The lowest σ level of NeH¹⁰⁺ at R = 0.31, by local energies

In atomic units and in the 3D continuum, one electron has h = −∇²/2 − 10/r₁ − 1/r₂, with the two centres fixed 0.31 apart. Bound its lowest energy E.

Final and intermediate bounds are rounded outwards (lower ones down, upper ones up), with their coefficients and those of P rounded in the safe direction. Gaps come from the printed bounds.

1. The united atom. Giving the centres 10/11 and 1/11 of the kinetic energy makes h an average of two atoms of charge 11: E ≥ −11²/2 = −60.5.

2. Separation. Put ξ = (r₁ + r₂)/0.31, η = (r₂ − r₁)/0.31, x = (1 − η)/2 and ψ = (ξ + c)^σ·e^(βη − pξ)P(x), with σ = 3.41/(2p) − 1. Then hψ/ψ + 2p²/0.31² = (GP/P − f)/(2r₁r₂), where y = 1/(ξ + c),
f = σ[2pc + σ + 1 − 2(p(c² − 1) + cσ)y + (σ − 1)(c² − 1)y²] and GP = x(1 − x)(4(p² − β²)P + 4βP′ − P″) + (1 − 2x)((2β − 2.79)P − P′).
By Barta's inequality, P > 0 and GP ≥ P·max f prove that h is at least −2p²/R², with R the distance between the centres. P comes from the power series, and a polynomial is nonnegative on [0, 1] if its coefficients' running sums are.
At p = 1.606, σ = 3.41/3.212 − 1 ≈ 0.061644, and c = 0.98 gives f ≤ 0.2595 + 0.0004y + 0.0023y² ≤ 0.2603 for 0 < y ≤ 1/1.98.
With β = 1.2, P = 1 − 0.651x + 0.333x² has GP − 0.2603P = 0.0007 + 0.0014893x + 0.071755556x² + 1.546972896x³ − 1.517462352x⁴, with running sums 0.0007, 0.0021893, 0.073944856, 1.620917752, 0.1034554.
So E ≥ −2·1.606²/0.31² ≥ −53.679.
At p = 1.5997, σ = 3.41/3.1994 − 1 ≈ 0.065825, and c = 0.98 gives f ≤ 0.27655 − 0.00015y + 0.00244y² ≤ 0.27710 for 0 < y ≤ 1/1.98.
With β = 1.1, P = 1 − 0.8671x + 0.4446x² − 0.121x³ + 0.0466x⁴ has GP − 0.27710P = 0.00018277x + 0.000458331844x² + 0.000410644212x³ + 0.114104840384x⁴ + 0.139224476336x⁵ − 0.251461072776x⁶, with running sums 0, 0.00018277, 0.000641101844, 0.001051746056, 0.11515658644, 0.254381062776, 0.00291999.
So E ≥ −2·1.5997²/0.31² ≥ −53.258.

3. A trial state. Take e^(−1.57ξ)Y with Y = 1 + 1.5η + 1.4η² + 0.7η³. The volume element is (ξ² − η²)dξ dη. So for charges Z₁ and Z₂ and a decay rate w in ξ, ⟨h⟩ = 2⟨w²(ξ² − 1) + (1 − η²)Y′²/Y² − R(Z₁ + Z₂)ξ − R(Z₁ − Z₂)η⟩/(R²⟨ξ² − η²⟩), with separate averages over ξ and η. The weight e^(−3.14ξ) on ξ > 1 gives ⟨ξ⟩ = 207/157 and ⟨ξ²⟩ = 45349/24649. Also
Y² = 1 + 3η + 5.05η² + 5.6η³ + 4.06η⁴ + 1.96η⁵ + 0.49η⁶ and (1 − η²)Y′² = 2.25 + 8.4η + 11.89η² + 3.36η³ − 9.73η⁴ − 11.76η⁵ − 4.41η⁶.
The weight Y² has mean 1337/375 on |η| < 1, and gives ⟨η⟩ = 900/1337, ⟨η²⟩ = 2225/4011 and ⟨(1 − η²)Y′²/Y²⟩ = 1364/1337. So
⟨h⟩ ≈ 2(1.57²·0.83979 + 1.02019 − 3.41·1.31847 − 2.79·0.673149)/(0.31²(1.83979 − 0.554725)), and ⟨h⟩ ≤ −53.182.

Result: −53.258 ≤ E ≤ −53.182. Relative to the trial state's total binding, 53.182, the gaps are 13.8% (united atom), 0.93% (P of degree 2) and 0.14% (P of degree 4). Numerical separation gives −53.223 (uncertified), 0.035 above the lower bound and 0.041 below the upper. At p = 1.5997, the best functions of ξ and η would have max f ≈ 0.276960 and min GP/P ≈ 0.279089 (uncertified), where the proof has 0.27710 for both.
With the centres' own energy 10/0.31, the total lies between −21.000 and −20.923, at least 29 above the separated limit −50.

Second case. One electron has h = −∇²/2 − 10/r₁ − 1/r₂, with the two centres fixed 0.46 apart.

1. The united atom. As in the last case.

2. Separation. Put ξ = (r₁ + r₂)/0.46, η = (r₂ − r₁)/0.46, x = (1 − η)/2 and ψ = (ξ + c)^σ·e^(βη − pξ)P(x), with σ = 5.06/(2p) − 1. Then hψ/ψ + 2p²/0.46² = (GP/P − f)/(2r₁r₂), where y = 1/(ξ + c),
f = σ[2pc + σ + 1 − 2(p(c² − 1) + cσ)y + (σ − 1)(c² − 1)y²] and GP = x(1 − x)(4(p² − β²)P + 4βP′ − P″) + (1 − 2x)((2β − 4.14)P − P′).
At p = 2.356, σ = 5.06/4.712 − 1 ≈ 0.073854, and c = 0.986 gives f ≤ 0.4225 − 0.0010y + 0.0020y² ≤ 0.4226 for 0 < y ≤ 1/1.986.
With β = 1.9, P = 1 − 0.763x + 0.425x² has GP − 0.4226P = 0.0004 + 0.0000078x + 0.279784728x² + 3.051377472x³ − 3.2992512x⁴, with running sums 0.0004, 0.0004078, 0.280192528, 3.33157, 0.0323188.
So E ≥ −2·2.356²/0.46² ≥ −52.465.
At p = 2.351, σ = 5.06/4.702 − 1 ≈ 0.076138, and c = 0.985 gives f ≤ 0.4346 − 0.0007y + 0.0021y² ≤ 0.4348 for 0 < y ≤ 1/1.985.
With β = 1.8, P = 1 − 0.975x + 0.552x² − 0.154x³ + 0.1x⁴ has GP − 0.4348P = 0.0002 + 0.001234x + 0.0068225x² − 0.006697092x³ + 1.483544376x⁴ − 0.448203784x⁵ − 0.9148804x⁶, with running sums 0.0002, 0.001434, 0.0082565, 0.001559408, 1.485103784, 1.0369, 0.1220196.
So E ≥ −2·2.351²/0.46² ≥ −52.242.

3. A trial state. Take e^(−2.3ξ)Y with Y = 1 + 2.4η + 4η² + 2.7η³. The weight e^(−4.6ξ) on ξ > 1 gives ⟨ξ⟩ = 28/23 and ⟨ξ²⟩ = 809/529. Also
Y² = 1 + 4.8η + 13.76η² + 24.6η³ + 28.96η⁴ + 21.6η⁵ + 7.29η⁶ and (1 − η²)Y′² = 5.76 + 38.4η + 97.12η² + 91.2η³ − 37.27η⁴ − 129.6η⁵ − 65.61η⁶.
The weight Y² has mean about 12.4201 on |η| < 1, and gives ⟨η⟩ ≈ 0.773401, ⟨η²⟩ ≈ 0.646732 and ⟨(1 − η²)Y′²/Y²⟩ ≈ 1.71548. So
⟨h⟩ ≈ 2(2.3²·0.5293 + 1.71548 − 5.06·1.21739 − 4.14·0.773401)/(0.46²(1.52930 − 0.646732)), and ⟨h⟩ ≤ −51.902.

Result: −52.242 ≤ E ≤ −51.902. Relative to the trial state's total binding, 51.902, the gaps are 16.6% (united atom), 1.1% (P of degree 2) and 0.66% (P of degree 4). Numerical separation gives −52.179 (uncertified). At p = 2.351, the best functions of ξ and η would have max f ≈ 0.43466 and min GP/P ≈ 0.44048 (uncertified), where the proof has 0.4348 for both.
With the centres' own energy 10/0.46, the total lies between −30.503 and −30.162, at least 19.497 above the separated limit −50.

Third case. One electron has h = −∇²/2 − 10/r₁ − 1/r₂, with the two centres fixed 0.67 apart.

1. The united atom. As in the last case.

2. Separation. Put ξ = (r₁ + r₂)/0.67, η = (r₂ − r₁)/0.67, x = (1 − η)/2 and ψ = (ξ + c)^σ·e^(βη − pξ)P(x), with σ = 7.37/(2p) − 1. Then hψ/ψ + 2p²/0.67² = (GP/P − f)/(2r₁r₂), where y = 1/(ξ + c),
f = σ[2pc + σ + 1 − 2(p(c² − 1) + cσ)y + (σ − 1)(c² − 1)y²] and GP = x(1 − x)(4(p² − β²)P + 4βP′ − P″) + (1 − 2x)((2β − 6.03)P − P′).
At p = 3.41, σ = 7.37/6.82 − 1 ≈ 0.080645, and c = 0.99 gives f ≤ 0.6317 − 0.0019y + 0.0015y² ≤ 0.6317 for 0 < y ≤ 1/1.99.
With β = 2.9, P = 1 − 0.862x + 0.588x² has GP − 0.6317P = 0.0003 − 0.0000146x + 2.2971916x² + 5.29386x³ − 7.5689712x⁴, with running sums 0.0003, 0.0002854, 2.297477, 7.591337, 0.0223658.
So E ≥ −2·3.41²/0.67² ≥ −51.808.
At p = 3.401, σ = 7.37/6.802 − 1 ≈ 0.083505, and c = 0.99 gives f ≤ 0.6528 − 0.0025y + 0.0016y² ≤ 0.6528 for 0 < y ≤ 1/1.99.
With β = 2.9, P = 1 − 0.883x + 0.464x² − 0.089x³ + 0.148x⁴ has GP − 0.6528P = 0.0002 + 0.0019164x − 0.000224332x² + 0.002852988x³ + 5.769961788x⁴ − 3.806472652x⁵ − 1.868826192x⁶, with running sums 0.0002, 0.0021164, 0.001892068, 0.004745056, 5.774706844, 1.968234192, 0.099408.
So E ≥ −2·3.401²/0.67² ≥ −51.534.

3. A trial state. Take e^(−3.36ξ)Y with Y = 1 + 2η + 4η² + 10η³ + 7.5η⁴. The weight e^(−6.72ξ) on ξ > 1 gives ⟨ξ⟩ = 193/168 and ⟨ξ²⟩ = 18937/14112. Also
Y² = 1 + 4η + 12η² + 36η³ + 71η⁴ + 110η⁵ + 160η⁶ + 150η⁷ + 56.25η⁸ and (1 − η²)Y′² = 4 + 32η + 180η² + 568η³ + 1196η⁴ + 1200η⁵ − 480η⁶ − 1800η⁷ − 900η⁸.
The weight Y² has mean 6763/140 on |η| < 1, and gives ⟨η⟩ = 5728/6763, ⟨η²⟩ ≈ 0.740421 and ⟨(1 − η²)Y′²/Y²⟩ = 18848/6763. So
⟨h⟩ ≈ 2(3.36²·0.34191 + 2.78693 − 7.37·1.14881 − 6.03·0.846961)/(0.67²(1.34191 − 0.740421)), and ⟨h⟩ ≤ −51.309.

Result: −51.534 ≤ E ≤ −51.309. Relative to the trial state's total binding, 51.309, the gaps are 17.9% (united atom), 0.97% (P of degree 2) and 0.44% (P of degree 4). Numerical separation gives −51.494 (uncertified). At p = 3.401, the best functions of ξ and η would have max f ≈ 0.65196 and min GP/P ≈ 0.65734 (uncertified), where the proof has 0.6528 for both.
With the centres' own energy 10/0.67, the total lies between −36.609 and −36.383, at least 13.391 above the separated limit −50.